Spectral gap of a quantum graph with ten vertices and 15 wires

The wires are AC, AI, BF, DF, EH of length 1; AB, BE, CD, CG, CH, GH of length 2; CF, DJ, EF, FG of length 4. The Hamiltonian is −d²/dx², with ψ continuous and outgoing slopes that add up to zero at each vertex, so λ₁ = 0. Bound the gap λ₂. Does an extra wire raise it or lower it?

Bounds are rounded outwards (lower ones down, upper ones up). Percentages and ratios come from the printed bounds.

Cutting AI or DJ disconnects the graph, so rearrangement compares it only with an interval of the same length 33 (Nicaise): λ₂ ≥ π²/1089 ≥ 0.00906.

From above, take ψ linear on each wire, with A = −1, B = −1, C = −1, D = 2, E = −2, F = 0, G = −2, H = −2, I = −1, J = 11.

wire | ℓ | ∫ψ′² | ∫ψ | ∫ψ²
AB | 2 | 0 | −2 | 2
AC | 1 | 0 | −1 | 1
AI | 1 | 0 | −1 | 1
BE | 2 | 1/2 | −3 | 14/3
BF | 1 | 1 | −1/2 | 1/3
CD | 2 | 9/2 | 1 | 2
CF | 4 | 1/4 | −2 | 4/3
CG | 2 | 1/2 | −3 | 14/3
CH | 2 | 1/2 | −3 | 14/3
DF | 1 | 4 | 1 | 4/3
DJ | 4 | 81/4 | 26 | 196
EF | 4 | 1 | −4 | 16/3
EH | 1 | 0 | −2 | 4
FG | 4 | 1 | −4 | 16/3
GH | 2 | 0 | −4 | 8
all | 33 | 67/2 | −3/2 | 725/3

With its mean removed, λ₂ ≤ (67/2)/(725/3 − (−3/2)²/33) = 4422/31891 ≤ 0.1387.

On all such functions, ∫ψ′² − 0.135∫ψ² has the diagonal (2.32, 1.775, 2.255, 1.435, 1.435, 2.12, 0.89, 1.775, 0.955, 0.07) and the off-diagonals −1.0225 for ℓ = 1, −0.545 for ℓ = 2 and −0.34 for ℓ = 4. Of its pivots 2.32, 1.65, 1.77, 1.27, 1.25, −0.154, 3.54, 3.29, 0.551, 0.0044, one is negative, so these functions' gap exceeds 0.135. The rest of a general ψ vanishes at the vertices, adds its energy without a cross term, and costs at least π²/16. By Cauchy–Schwarz, 1/λ₂ ≤ 1/0.135 + 16/π², so λ₂ ≥ 0.1107. Dividing the wires into equal elements, the same two arguments give:

length | nodes | lower | upper | width/upper | time
1 | 28 | 0.1185 | 0.1200 | 1.3% | 3 ms
1/2 | 61 | 0.11872 | 0.11909 | 0.31% | 7 ms
1/4 | 127 | 0.118774 | 0.118865 | 0.077% | 20 ms
1/8 | 259 | 0.118786 | 0.118810 | 0.020% | 70 ms

On a wire of length ℓ, a solution of energy k² is fixed by its end values, which allows an exact count. The number of levels below k² is Σ⌊kℓ/π⌋ plus the number of negative Gaussian pivots of the vertex matrix with diagonal Σ cot kℓ and off-diagonals −1/sin kℓ.

Here every kℓ is below π, so only the pivots count.

k | pivots, A to J | count
0.34466 | 6.78, 4.85, 5.23, 3.72, 3.67, −0.340, 13.0, 9.91, 1.63, 2.8×10⁻⁶ | 1
0.34467 | 6.78, 4.85, 5.23, 3.72, 3.67, −0.340, 13.0, 9.91, 1.63, −5.1×10⁻⁵ | 2

The count alone gives 0.1187905 ≤ λ₂ ≤ 0.1187975, and its lower bound is 13 times the first one.

An extra wire adds both a connection and some length. The same count is repeated for four of the 45 pairs of vertices, starting where the trial ψ differs most.

added | ℓ | trial ψ at its vertices | new λ₂ ≥ | new λ₂ ≤ | change of midpoint
EJ | 1 | −2, 11 | 0.24648 | 0.24649 | +107%
EJ | 3 | −2, 11 | 0.16962 | 0.16963 | +43%
EJ | 8 | −2, 11 | 0.075976 | 0.075978 | −36%
AD | 1 | −1, 2 | 0.13187 | 0.13188 | +11%
AD | 3 | −1, 2 | 0.12549 | 0.12550 | +5.6%
AD | 8 | −1, 2 | 0.11715 | 0.11716 | −1.4%
BE | 1 | −1, −2 | 0.11872 | 0.11873 | −0.06%
BE | 3 | −1, −2 | 0.11659 | 0.11660 | −1.9%
BE | 8 | −1, −2 | 0.10236 | 0.10237 | −14%
AB | 1 | −1, −1 | 0.11832 | 0.11833 | −0.39%
AB | 3 | −1, −1 | 0.11705 | 0.11706 | −1.5%
AB | 8 | −1, −1 | 0.10454 | 0.10455 | −12%

Among these, the largest rise is 107%, for EJ of length 1, and the largest fall is 36%, for EJ of length 8.